Three-photon Rabi model with a Kerr term: lowest level of a sector

A doublet (σz = ±1, σ₊ = σ₋† = |↑⟩⟨↓|) couples to an untruncated oscillator a. In units of a's quantum,
H = a†a + 0.1σz + 0.05a†²a² + 0.1(a³ + a†³)(σ₊ + σ₋).
Enclose the lowest energy E among the states that H connects to |0,↑⟩ (no quanta).

Bounds are rounded outwards (lower ones down, upper ones up). Gaps, misses and percentage errors come from the printed numbers.

a³σ₋ annihilates |0,↑⟩, and a†³σ₋ and a†³σ₊ alternately generate |0,↑⟩, |3,↓⟩, |6,↑⟩, |9,↓⟩, |12,↑⟩, …. In this chain d(n) = ⟨n|H|n⟩ and β(n) = ⟨n−1|H|n⟩², counting sites from 0.
|6j,↑⟩: d(2j) = 6j + 0.1 + 0.05(6j)(6j−1) = 1.8j² + 5.7j + 0.1, β(2j) = 0.01(6j)(6j−1)(6j−2).
|6j+3,↓⟩: d(2j+1) = (6j+3) − 0.1 + 0.05(6j+3)(6j+2) = 1.8j² + 7.5j + 3.2, β(2j+1) = 0.01(6j+3)(6j+2)(6j+1).
Thus d = 0.1, 3.2, 7.6, 12.5, 18.7, 25.4, 33.4, 41.9, … and β = 0, 0.06, 1.2, 5.04, 13.2, 27.3, 48.96, 79.8, ….

For any weight q > 0, a link can lower the energy by at most qψ(n)² + (β/q)ψ(n−1)², by a completed square. So H ≥ diag R, with R(n) = d(n) − q(n) − β(n+1)/q(n+1) and q(0) = 0. The weights q(2j) = 0.05(6j)(6j−1) and q(2j+1) = 0.05(6j+3)(6j+2) give
R(2j) = 1.8j² + 5.7j + 0.1 − 0.05(6j)(6j−1) − 0.2(6j+1) = 4.8j − 0.1,
R(2j+1) = 1.8j² + 7.5j + 3.2 − 0.05(6j+3)(6j+2) − 0.2(6j+4) = 4.8j + 2.1.
So R = −0.1, 2.1, 4.7, 6.9, 9.5, … and E ≥ R(0) = −0.1.

Now keep sites 0 to 3 exact. Beyond site 3, R(n) ≥ R(4) = 9.5 ≥ x = 0.0795, so there the pivots of H − x, eliminated inwards by p(n) = d(n) − x − β(n+1)/p(n+1), are at least q(n). From q(4) = 6.6, rounding down:
p(3): 12.4205 − 13.2/6.6 → 10.4205
p(2): 7.5205 − 5.04/10.4205 → 7.0368
p(1): 3.1205 − 1.2/7.0368 → 2.9499
p(0): 0.0205 − 0.06/2.9499 → 0.0001
All are positive, so E ≥ 0.0795. The state ψ = (100, −8, 1) has Σψ² = 10065 and Σdψ² = 1000 + 204.8 + 7.6 = 1212.4, and the links subtract 2(800√0.06 + 8√1.2) ≥ 409.4, so ⟨H⟩ ≤ (1212.4 − 409.4)/10065 ≤ 0.0798.

The coupling lowers the level by S = d(0) − E ≈ 0.0203. Each row is a separate certificate, whose pivots keep more digits than the worked ones.
last site kept | lower (pivots) | upper (chain cut there) | gap/S | time
1 | 0.0742 | 0.0808 | 0.33 | 5 ms
2 | 0.07948 | 0.07974 | 0.013 | 5 ms
3 | 0.079659 | 0.079673 | 6.9e-4 | 5 ms
4 | 0.07966775 | 0.07966846 | 3.5e-5 | 6 ms
5 | 0.079668147 | 0.079668189 | 2.1e-6 | 6 ms

The bound −0.1 misses by 885% of S, of which 8.8% is ⟨R⟩ − R(0) and 91.2% the dropped squares. Uncertified, ⟨a†a⟩ ≈ 0.0216 and ⟨σz⟩ ≈ 0.986.

Second-order perturbation theory about site 0 gives 0.1 − 0.06/3.1 ≈ 0.080645, which is too high by 4.8% of S. Fourth order adds (0.06/3.1²)(0.06/3.1 − 1.2/7.5) ≈ −0.000878, and the sum, 0.079767, is too high by 0.49% of S. Without the even links (rotating-wave approximation) the lowest level is in the pair |0,↑⟩, |3,↓⟩, at 1.65 − √(1.55² + 0.06) ≈ 0.08076, which is too high by 5.4% of S.

With the couplings scaled by λ, new round weights, and the miss and S taken from each row's upper bound:
λ | bound from the least R | E | its miss/S
0.25 | 0.08750 | [0.09878, 0.09879] | 933%
0.5 | 0.05000 | [0.09510, 0.09511] | 922%
1.5 | −0.3500 | [0.0505, 0.0506] | 811%
2 | −0.700 | [−0.006, −0.005] | 662%
3 | −42.04 | [−40.23, −40.22] | 4.5%